H₆⁵⁺ as an even chain of six, lowest π state: a lower bound from the local energy, built term by term

An electron moves around these fixed nuclei, with positions (x, y, z) in bohr:
  1: charge 1 at (0, 0, −3.5)
  2: charge 1 at (0, 0, −2.1)
  3: charge 1 at (0, 0, −0.7)
  4: charge 1 at (0, 0, 0.7)
  5: charge 1 at (0, 0, 2.1)
  6: charge 1 at (0, 0, 3.5)
E is the lowest level that is odd in x. In atomic units, without the constant repulsion between the nuclei, H = −∇²/2 + V, where V is the sum over the nuclei of −(charge)/(distance from the nucleus). The lowest such state is χ = x times a positive function, as it has no nodes beyond those that its symmetry forces. Since ∇²χ = 0, ∇²(χf) = χΔf, where Δf = ∇²f + 2∇χ·∇f/χ.
A variational calculation with many Gaussians gives E ≈ −1.7398 (computed). The task is to prove a lower bound without a basis set.

Terms that are alike share a coefficient, and are written as sums:
  Σ is over all the nuclei
  Σ_A is over nuclei 1 and 6
  Σ_B is over nuclei 2 and 5
  Σ_C is over nuclei 3 and 4
  Σ_K is over the pairs (1, 2) and (6, 5), 1.4 apart
  Σ_L is over the pairs (2, 3) and (5, 4), 1.4 apart
  Σ_M is over the pair (3, 4), 1.4 apart
Inside a sum, a is the electron's distance from the first nucleus and b from the second. So |∇a| = 1 and Δa = 4/a, and c = ∇a·∇b is the cosine of the angle between the directions to the two nuclei. Also r² = x² + y² + z².

The local energy of φ = χ exp(−S) is
  W = Hφ/φ = V + ΔS/2 − |∇S|²/2.
For any state ψ of this symmetry, integration by parts gives ⟨ψ|H − W|ψ⟩ = ∫|∇ψ − ψ∇φ/φ|²/2 ≥ 0, so E ≥ inf W (Barta's inequality). Here S must be finite inside the region. It may have cusps, but no kink across a surface, which would add a delta function to W. W is concave in the coefficients of S, so optimizing them is a convex problem with one constraint for each configuration, and only a few constraints are active. Adding a multiple of f to S changes W at the rate Δf/2 − ∇S·∇f. It can raise the best bound by at most its coefficient times the sum of these rates, weighted by the active constraints' Lagrange multipliers. Limits are for ε → 0⁺. Where W diverges, the constraint is that its leading coefficient is not negative, and the rates are those of that coefficient. The rates use the printed coefficients. Multipliers and optimized values are only computed. The multipliers add up to 1, apart from those where W diverges, and negligible ones are left out. “Proved” means that W ≥ the bound was verified for all configurations by interval arithmetic on boxes, with 1/r as a coordinate far away, and with each pole bounded through its coefficient. Proved bounds are rounded down, and the gaps and their percentages come from the bounds and E as printed.

Start with S = α Σ_A(a) + β Σ_B(a) + γ Σ_C(a), a product of orbitals on all the nuclei. W's poles at the nuclei must not be negative, so α ≥ 1/2, β ≥ 1/2 and γ ≥ 1/2. But far away all the ∇a are parallel, so |∇S|² tends to at least 9, and the best bound is only −9/2. S needs each cusp only near its own nucleus.

Each new term comes from a scan of simple ones, with additive constants sized from the variational calculation. Every candidate in turn is added, with all the coefficients roughly optimized, and one is picked by how close its bound comes to the computed E, with a penalty for a long formula. The other candidates shown are sampled afterwards, favouring those that gain, but leaving out any that beat it or nearly tie. Pairs of the candidates shown are tried too, though some may be skipped. A pair is kept only if it looks clearly better than those tried that include the term picked and have no tiny coefficient. The search also tries dropping a term that it added earlier, or changing any additive constant in it. These tries are reported only when they are adopted.

Round 1. About 190 candidates are tried for a term δf, including these:
  f = ln(Σ_A(exp(−0.6a)) + Σ_B(exp(−0.6a)) + 2 Σ_C(exp(−0.6a))).
  f = Σ_L(ln(10 + (a − b)²)), Δf = Σ_L(8(a − b)/(a(10 + (a − b)²)) − 8(a − b)/(b(10 + (a − b)²)) + 4(1 − c)/(10 + (a − b)²) + 8(a − b)²(c − 1)/(10 + (a − b)²)²).
  f = Σ_C(ln(10 + a²)), Δf = Σ_C(10/(10 + a²) − 4a²/(10 + a²)²).
  f = Σ_C(ln(3 + a²)), Δf = Σ_C(10/(3 + a²) − 4a²/(3 + a²)²).
With all the coefficients optimized again:
  f | best δ | bound
  ln(Σ_A(exp(−0.6a)) + Σ_B(exp(−0.6a)) + 2 Σ_C(exp(−0.6a))) | −1.6 | −1.750
  Σ_L(ln(10 + (a − b)²)) | −1.2 | −2.391
  Σ_C(ln(10 + a²)) | no gain (meaning under about 1% of what is left to gain)
  Σ_C(ln(3 + a²)) | no gain
Keep ln(Σ_A(exp(−0.6a)) + Σ_B(exp(−0.6a)) + 2 Σ_C(exp(−0.6a))), so that S = α Σ_A(a) + β Σ_B(a) + γ Σ_C(a) + δ ln(Σ_A(exp(−0.6a)) + Σ_B(exp(−0.6a)) + 2 Σ_C(exp(−0.6a))).
With δ = −1.6, γ = 0.025, β = 0.157 and α = 0.179, E ≥ −1.7503 is proved, which leaves a gap of 0.011 to the computed E.

Round 2. About 130 candidates are tried for a term ηf, including these:
  f = Σ_M(1/(a + b)), Δf = Σ_M(−4/(a(a + b)²) − 4/(b(a + b)²) + 4(1 + c)/(a + b)³).
  f = Σ_M(ln(a² + b²)), Δf = Σ_M(20/(a² + b²) − 4a²/(a² + b²)² − 4b²/(a² + b²)² − 8abc/(a² + b²)²).
  f = ln(2 Σ_A(exp(−a)) + Σ_B(exp(−a)) + Σ_C(exp(−a))).
  f = z²/(1 + r²)², Δf = 2/(1 + r²)² − 36z²/(1 + r²)³ + 24r²z²/(1 + r²)⁴.
  f = Σ_A(√(3 + a²)), Δf = Σ_A(5/√(3 + a²) − a²/((3 + a²)√(3 + a²))).
  f = Σ_K(ln(1 + (a − b)²)), Δf = Σ_K(8(a − b)/(a(1 + (a − b)²)) − 8(a − b)/(b(1 + (a − b)²)) + 4(1 − c)/(1 + (a − b)²) + 8(a − b)²(c − 1)/(1 + (a − b)²)²).
With all the coefficients optimized again:
  f | best η | bound
  Σ_M(1/(a + b)) | no gain
  Σ_M(ln(a² + b²)) | 0.0055 | −1.7499
  ln(2 Σ_A(exp(−a)) + Σ_B(exp(−a)) + Σ_C(exp(−a))) | no gain
  z²/(1 + r²)² | 0.033 | −1.7485
  Σ_A(√(3 + a²)) | 0.20 | −1.7463
  Σ_K(ln(1 + (a − b)²)) | −0.0061 | −1.7499
Keep Σ_A(√(3 + a²)), so that S = α Σ_A(a) + β Σ_B(a) + γ Σ_C(a) + δ ln(Σ_A(exp(−0.6a)) + Σ_B(exp(−0.6a)) + 2 Σ_C(exp(−0.6a))) + η Σ_A(√(3 + a²)).
With η = 0.2, δ = −1.7, γ = 0.0028, β = 0.15 and α = 0.006, E ≥ −1.7467 is proved, which leaves a gap of 0.0069.
At the optimum, the active constraints are:
  (1) (2, 0, 1.4), 2.1 from nuclei 4 and 5: multiplier 0.69
  (2) (0.8, 0, 0), 1.1 from nuclei 3 and 4: multiplier 0.21
  (3) (0.6, 0, 2.2), 0.61 from nucleus 5: multiplier 0.08
  (4) (0, 0, 6.5), 3.0 from nucleus 6: multiplier 0.02

Round 3. About 120 candidates are tried for a term ζf, including these:
  f = Σ_K(ab/(5 + a + b)), Δf = Σ_K(4a/(b(5 + a + b)) + 4b/(a(5 + a + b)) + 2c/(5 + a + b) − 2a(3 + c)/(5 + a + b)² − 2b(3 + c)/(5 + a + b)² + 4ab(1 + c)/(5 + a + b)³).
  f = Σ_L(ln(3 + ab)), Δf = Σ_L(4a/(b(3 + ab)) + 4b/(a(3 + ab)) + 2c/(3 + ab) − a²/(3 + ab)² − b²/(3 + ab)² − 2abc/(3 + ab)²).
  f = Σ_K(ab/(a + b)), Δf = Σ_K(4a/(b(a + b)) + 4b/(a(a + b)) + 2c/(a + b) − 2a(3 + c)/(a + b)² − 2b(3 + c)/(a + b)² + 4ab(1 + c)/(a + b)³).
  f = Σ_C(a²/(5 + a)), Δf = Σ_C(10/(5 + a) − 8a/(5 + a)² + 2a²/(5 + a)³).
  f = z²/(1 + r²)².
  f = Σ_M((a − b)²/(a + b)²), Δf = Σ_M(8(a − b)/(a(a + b)²) − 8(a − b)/(b(a + b)²) + 4(1 − c)/(a + b)² − 8(a − b)²/(a(a + b)³) − 8(a − b)²/(b(a + b)³) + 12(1 + c)(a − b)²/(a + b)⁴).
  f = Σ_L(ln(a² + b²)), Δf = Σ_L(20/(a² + b²) − 4a²/(a² + b²)² − 4b²/(a² + b²)² − 8abc/(a² + b²)²).
The rates are left out, because not all their weighted sums are reliable.
With all the coefficients optimized again:
  f | best ζ | bound
  Σ_K(ab/(5 + a + b)) | −0.075 | −1.7459
  Σ_L(ln(3 + ab)) | 0.071 | −1.7433
  Σ_K(ab/(a + b)) | −0.014 | −1.7462
  Σ_C(a²/(5 + a)) | −0.032 | −1.7462
  z²/(1 + r²)² | 0.036 | −1.7440
  Σ_M((a − b)²/(a + b)²) | 0.015 | −1.7450
  Σ_L(ln(a² + b²)) | −0.014 | −1.7449
Keep Σ_L(ln(3 + ab)), so that S = α Σ_A(a) + β Σ_B(a) + γ Σ_C(a) + δ ln(Σ_A(exp(−0.6a)) + Σ_B(exp(−0.6a)) + 2 Σ_C(exp(−0.6a))) + η Σ_A(√(3 + a²)) + ζ Σ_L(ln(3 + ab)).
With ζ = 0.07, η = 0.19, δ = −1.54, γ = −0.0038, β = 0.147 and α = 0.043, E ≥ −1.7435 is proved, which leaves a gap of 0.0037.
At the optimum, the active constraints are:
  (1) (2, 0, 1.5), 2.1 from nucleus 5: multiplier 0.74
  (2) (0.7, 0, 0), 0.99 from nuclei 3 and 4: multiplier 0.17
  (3) (0.6, 0, 2), 0.61 from nucleus 5: multiplier 0.05
  (4) (0.3, 0, 1.3), 0.67 from nucleus 4: multiplier 0.04
  (5) (ε, 0, 3.5), on nucleus 6: εW → 2α − 0.596δ − 1 (to three digits), multiplier 0.0072

Round 4. About 110 candidates are tried for a term κf, including these:
  f = Σ_K(1/(1 + ab)), Δf = Σ_K(−4a/(b(1 + ab)²) − 4b/(a(1 + ab)²) − 2c/(1 + ab)² + 2a²/(1 + ab)³ + 2b²/(1 + ab)³ + 4abc/(1 + ab)³).
  f = z²/(10 + r²), Δf = 2/(10 + r²) − 18z²/(10 + r²)² + 8r²z²/(10 + r²)³.
  f = Σ_A(1/(3 + a²)), Δf = Σ_A(8a²/(3 + a²)³ − 10/(3 + a²)²).
  f = z²/√(3 + r²), Δf = −9z²/((3 + r²)√(3 + r²)) + 3r²z²/((3 + r²)²√(3 + r²)) + 2/√(3 + r²).
Two more from the sample are left out, because their weighted sums of rates are unreliable.
With all the coefficients optimized again:
  f | rates at (1), (2), (3), (4), (5) | weighted sum | best κ | bound
  Σ_K(1/(1 + ab)) | 0.066, −0.013, −0.90, −0.54, −2.8 | −0.040 | −0.046 | −1.7428
  z²/(10 + r²) | −0.022, 0.095, −0.17, −0.095, 0 | −0.012 | −0.041 | −1.7429
  Σ_A(1/(3 + a²)) | 0.018, −0.0055, −0.11, −0.062, 0 | 0.0044 | 0.14 | −1.7429
  z²/√(3 + r²) | −0.092, 0.54, −0.82, −0.58, 0 | −0.040 | −0.0076 | −1.7431
Keep Σ_K(1/(1 + ab)), so that S = α Σ_A(a) + β Σ_B(a) + γ Σ_C(a) + δ ln(Σ_A(exp(−0.6a)) + Σ_B(exp(−0.6a)) + 2 Σ_C(exp(−0.6a))) + η Σ_A(√(3 + a²)) + ζ Σ_L(ln(3 + ab)) + κ Σ_K(1/(1 + ab)).
With κ = −0.05, ζ = 0.07, η = 0.27, δ = −1.55, γ = −0.0042, β = 0.132 and α = −0.016, E ≥ −1.743 is proved, which leaves a gap of 0.0032.
At the optimum, the active constraints are:
  (1) (2.1, 0, 1.4), 2.2 from nuclei 4 and 5: multiplier 0.627
  (2) (0.8, 0, 0), 1.1 from nuclei 3 and 4: multiplier 0.15
  (3) (1, 0, 1.8), 1.0 from nucleus 5: multiplier 0.13
  (4) (0.7, 0, 1.2), 0.86 from nucleus 4: multiplier 0.08
  (5) (0, 0, 6.1), 2.6 from nucleus 6: multiplier 0.01
  (6) (0, 0, 3.8), 0.30 from nucleus 6: multiplier 0.003

Round 5. About 110 candidates are tried for a term νf, including these:
  f = Σ_K(a/(2 + b)), Δf = Σ_K(4/(a(2 + b)) − 4a/(b(2 + b)²) − 2c/(2 + b)² + 2a/(2 + b)³).
  f = Σ_L(1/(a + b)), Δf = Σ_L(−4/(a(a + b)²) − 4/(b(a + b)²) + 4(1 + c)/(a + b)³).
  f = z²/(10 + r²).
  f = Σ_M((a − b)²), Δf = Σ_M(20 − 8a/b − 8b/a − 4c).
  f = √(10 + r²), Δf = 5/√(10 + r²) − r²/((10 + r²)√(10 + r²)).
  f = Σ_M((a − b)²/(a + b)²).
With all the coefficients optimized again:
  f | rates at (1), (2), (3), (4), (5), (6) | weighted sum | best ν | bound
  Σ_K(a/(2 + b)) | 0.018, −0.077, 0.039, −0.12, −0.096, 1.3 | −0.0019 | −0.025 | −1.74273
  Σ_L(1/(a + b)) | 0.102, −0.129, −0.0393, −0.488, 0.0471, 0.119 | 0.0013 | no gain
  z²/(10 + r²) | −0.0094, 0.094, −0.12, −0.054, −0.17, −0.32 | −0.014 | −0.041 | −1.74238
  Σ_M((a − b)²) | 0.11, 1.7, −0.86, −2.2, −0.21, −0.56 | 0.032 | no gain
  √(10 + r²) | −0.210, 0.552, 0.144, 0.415, −1.20, −0.762 | −0.011 | −0.020 | −1.74267
  Σ_M((a − b)²/(a + b)²) | 0.020, 0.38, −0.0058, −0.26, 0.0055, 0.016 | 0.048 | 0.0095 | −1.74247
Keep z²/(10 + r²), so that S = α Σ_A(a) + β Σ_B(a) + γ Σ_C(a) + δ ln(Σ_A(exp(−0.6a)) + Σ_B(exp(−0.6a)) + 2 Σ_C(exp(−0.6a))) + η Σ_A(√(3 + a²)) + ζ Σ_L(ln(3 + ab)) + κ Σ_K(1/(1 + ab)) + νz²/(10 + r²).
With ν = −0.04, κ = −0.04, ζ = 0.067, η = 0.226, δ = −1.492, γ = 0.0096, β = 0.1406 and α = 0.0184, E ≥ −1.7425 is proved, which leaves a gap of 0.0027.
At the optimum, the active constraints with the largest multipliers are:
  (1) (2.1, 0, 1.1), 2.1 from nucleus 4: multiplier 0.584
  (2) (0.93, 0, 1.95), 0.94 from nucleus 5: multiplier 0.12
  (3) (0.9, 0, 0), 1.1 from nuclei 3 and 4: multiplier 0.12
  (4) (0.8, 0, 0.8), 0.81 from nucleus 4: multiplier 0.11

Round 6. About 100 candidates are tried for a term τf, including these:
  f = 1/Σ(a), for which, with m for the sum, ∇m = Σ((1)∇a), Δm = Σ(4/a) and Δf = 2|∇m|²/m³ − Δm/m².
  f = Σ_K(1/(10 + ab)), Δf = Σ_K(−4a/(b(10 + ab)²) − 4b/(a(10 + ab)²) − 2c/(10 + ab)² + 2a²/(10 + ab)³ + 2b²/(10 + ab)³ + 4abc/(10 + ab)³).
  f = Σ_K((a − b)³), Δf = Σ_K(−12a²/b + 48a + 12b²/a − 48b − 12ac + 12bc).
  f = Σ_L(ab/(0.5 + a + b)), Δf = Σ_L(4a/(b(0.5 + a + b)) + 4b/(a(0.5 + a + b)) + 2c/(0.5 + a + b) − 2a(3 + c)/(0.5 + a + b)² − 2b(3 + c)/(0.5 + a + b)² + 4ab(1 + c)/(0.5 + a + b)³).
  f = Σ_M(ab/(0.5 + a + b)), Δf = Σ_M(4a/(b(0.5 + a + b)) + 4b/(a(0.5 + a + b)) + 2c/(0.5 + a + b) − 2a(3 + c)/(0.5 + a + b)² − 2b(3 + c)/(0.5 + a + b)² + 4ab(1 + c)/(0.5 + a + b)³).
With all the coefficients optimized again:
  f | best τ | bound
  1/Σ(a) | 0.53 | −1.74234
  Σ_K(1/(10 + ab)) | 1.1 | −1.74213
  Σ_K((a − b)³) | 0.0037 | −1.74143
  Σ_L(ab/(0.5 + a + b)) | no gain
  Σ_M(ab/(0.5 + a + b)) | no gain
Keep Σ_K((a − b)³), so that S = α Σ_A(a) + β Σ_B(a) + γ Σ_C(a) + δ ln(Σ_A(exp(−0.6a)) + Σ_B(exp(−0.6a)) + 2 Σ_C(exp(−0.6a))) + η Σ_A(√(3 + a²)) + ζ Σ_L(ln(3 + ab)) + κ Σ_K(1/(1 + ab)) + νz²/(10 + r²) + τ Σ_K((a − b)³).
With τ = 0.0036, ν = −0.09, κ = −0.07, ζ = 0.053, η = 0.243, δ = −1.446, γ = 0.032, β = 0.144 and α = −0.0036, E ≥ −1.7415 is proved, which leaves a gap of 0.0017.

In all, S = −0.0036 Σ_A(a) + 0.144 Σ_B(a) + 0.032 Σ_C(a) − 1.446 ln(Σ_A(exp(−0.6a)) + Σ_B(exp(−0.6a)) + 2 Σ_C(exp(−0.6a))) + 0.243 Σ_A(√(3 + a²)) + 0.053 Σ_L(ln(3 + ab)) − 0.07 Σ_K(1/(1 + ab)) − 0.09z²/(10 + r²) + 0.0036 Σ_K((a − b)³)
gives E ≥ −1.7415. The gap is 0.098% of the binding energy, −E.